The equation of state of the site-dependent Hubbard model on the square lattice with flux π

Spin-½ electrons move on an infinite two-dimensional lattice with sites A, B, C and D in each cell. Each cell's bonds, with the far end's cell offset in brackets, are A–B, A–C, C–D, B–A(1,0), D–C(1,0), C–A(0,1), with t = 1; B–D, D–B(0,1), with t = −1. Each site has four bonds.

  H = −Σ_bonds t T_ij + Σ_sites U d_i,

with T_ij = Σ_σ (c†_iσ c_jσ + h.c.), n_i = n_i↑ + n_i↓ and d_i = n_i↑ n_i↓. Here U = 4 on A and D; U = 0 on B and C. Let e(n) be the ground-state energy per site at n electrons per site. What do bounds on it prove about the chemical potential, the charge gap at n = 3/2 and phase separation?

Bounds are rounded outwards (lower ones down, upper ones up), and the lines' intercepts down. Percentages come from the printed numbers.

Lower bounds come from Anderson's argument. In a symmetry-averaged state equivalent terms have equal means, so one cell of H − μ Σ n_i has the same mean as any cluster operator h with the same total coefficient for each type of term. That mean is at least the lowest level of h over all particle numbers. The equivalent sites are A ~ D and B ~ C. Symmetries may change signs of c, so within a type a hopping on a bond of opposite t counts with a minus sign. The coefficients are optimized on the sites A00 B00 C00 D00, and then on B00 C00 D00 A01 B01 D01 C10 A11, there with T_ij and S_i·S_j allowed on further pairs (S_i the spin at i), in 11 s a point. Sites are named by position, so B10 is site B of cell (1,0). Upper bounds are from mean-field states or strips in matrix-product states of bond dimension up to 64. The gap between the two is given relative to the energy that the upper bound gains over uncorrelated sites, filled at random so as to minimize just the on-site terms.

At n = 3/2, with sites numbered from 1 as listed, the coefficients on four sites, at μ = 3.524, round to
  h = −2 T_12 − 2 T_13 + 2 T_24 − 2 T_34 + 4 d_1 + 4 d_4 − 3.524 n_1 − 3.524 n_4 − 3.524 n_2 − 3.524 n_3.
With 0, 1, 2, … electrons the lowest levels are about 0.00, −6.35, −12.70, −18.39, −24.072, −24.072, −24.072, −22.13, −20.19. The proved minimum gives e ≥ [−24.0723 + 3.524 × 6]/4 ≥ −0.733.

The table's other lower bounds, including all those on 8 sites, come from separate certificates that are not shown. Unless stated otherwise, what follows uses the better lower bound in each row. Each certificate holds at every density, as a line of slope μ below e(n).
n | lower bound, 4 sites | lower bound, 8 sites | upper bound | uncorrelated sites | gap | the better bound's line
1/4 | −0.708 | −0.708 | −0.614 | 0 | 15% | −0.001 − 2.828n
1/2 | −1.415 | −1.340 | −1.088 | 0 | 23% | −0.302 − 2.076n
3/4 | −1.955 | −1.693 | −1.428 | 0 | 19% | −1.361 − 0.443n
1 | −2.494 | −1.710 | −1.598 | 0 | 7.0% | −1.71
5/4 | −1.614 | −1.371 | −1.081 | 0 | 27% | −4.244 + 2.298n
3/2 | −0.733 | −0.589 | −0.434 | 0 | 36% | −6.72 + 4.087n
7/4 | 0.633 | 0.633 | 0.727 | 1.000 | 34% | −8.929 + 5.464n
Exactly, e(0) = 0 and e(2) = 2.

Since e is convex, its slopes on either side of n lie between those of any chords to a lower and a higher density. The best chords give:
  n = 1/4: μ ≥ (−0.708 − 0)/0.25 ≥ −2.84 and μ ≤ (−1.088 + 0.708)/0.25 ≤ −1.52
  n = 1/2: μ ≥ (−1.340 − 0)/0.5 ≥ −2.68 and μ ≤ (−1.598 + 1.340)/0.5 ≤ −0.51
  n = 3/4: μ ≥ (−1.693 + 0.614)/0.5 ≥ −2.16 and μ ≤ (−1.598 + 1.693)/0.25 ≤ 0.38
  n = 1: μ ≥ (−1.710 + 1.428)/0.25 ≥ −1.13 and μ ≤ (−1.081 + 1.710)/0.25 ≤ 2.52
  n = 5/4: μ ≥ (−1.371 + 1.598)/0.25 ≥ 0.90 and μ ≤ (−0.434 + 1.371)/0.25 ≤ 3.75
  n = 3/2: μ ≥ (−0.589 + 1.598)/0.5 ≥ 2.01 and μ ≤ (2 + 0.589)/0.5 ≤ 5.18
  n = 7/4: μ ≥ (0.633 + 0.434)/0.25 ≥ 4.26 and μ ≤ (2 − 0.633)/0.25 ≤ 5.47
The charge gap at n = 3/2, the jump of the slope, is at most 5.18 − 2.01 = 3.17. Chords cannot show that it is positive.

If two densities coexist, e is linear between them. That rules out these pairs, and any that enclose them:
  0 and 3/4: mixed with weights 2/3 and 1/3, they have energy at least −0.565, but e(1/4) ≤ −0.614;
  1/4 and 1: mixed with weights 1/3 and 2/3, they have energy at least −1.376, but e(3/4) ≤ −1.428;
  3/4 and 5/4: mixed with weights 1/2 and 1/2, they have energy at least −1.532, but e(1) ≤ −1.598;
  5/4 and 7/4: mixed with weights 1/2 and 1/2, they have energy at least −0.369, but e(3/2) ≤ −0.434.

At a given μ the density minimizes e − μn. A line a + sn and a trial value Φ of e − μn then require a + (s − μ)n ≤ Φ.
  At μ = −1 the state with n = 3/4 reaches −0.678, so n ≥ (−0.678 + 0.001)/(−2.828 + 1) ≥ 0.37 and n ≤ (−0.678 + 1.710)/(0 + 1) ≤ 1.04.
  At μ = 0.5 the state with n = 1 reaches −2.098, so n ≥ (−2.098 + 1.361)/(−0.443 − 0.5) ≥ 0.78 and n ≤ (−2.098 + 4.244)/(2.298 − 0.5) ≤ 1.20.
  At μ = 2 the state with n = 1 reaches −3.598, so n ≥ (−3.598 + 1.710)/(0 − 2) ≥ 0.94 and n ≤ (−3.598 + 6.720)/(4.087 − 2) ≤ 1.50.
  At μ = 4 the state with n = 3/2 reaches −6.434, so n ≥ (−6.434 + 4.244)/(2.298 − 4) ≥ 1.28 and n ≤ (−6.434 + 8.929)/(5.464 − 4) ≤ 1.71.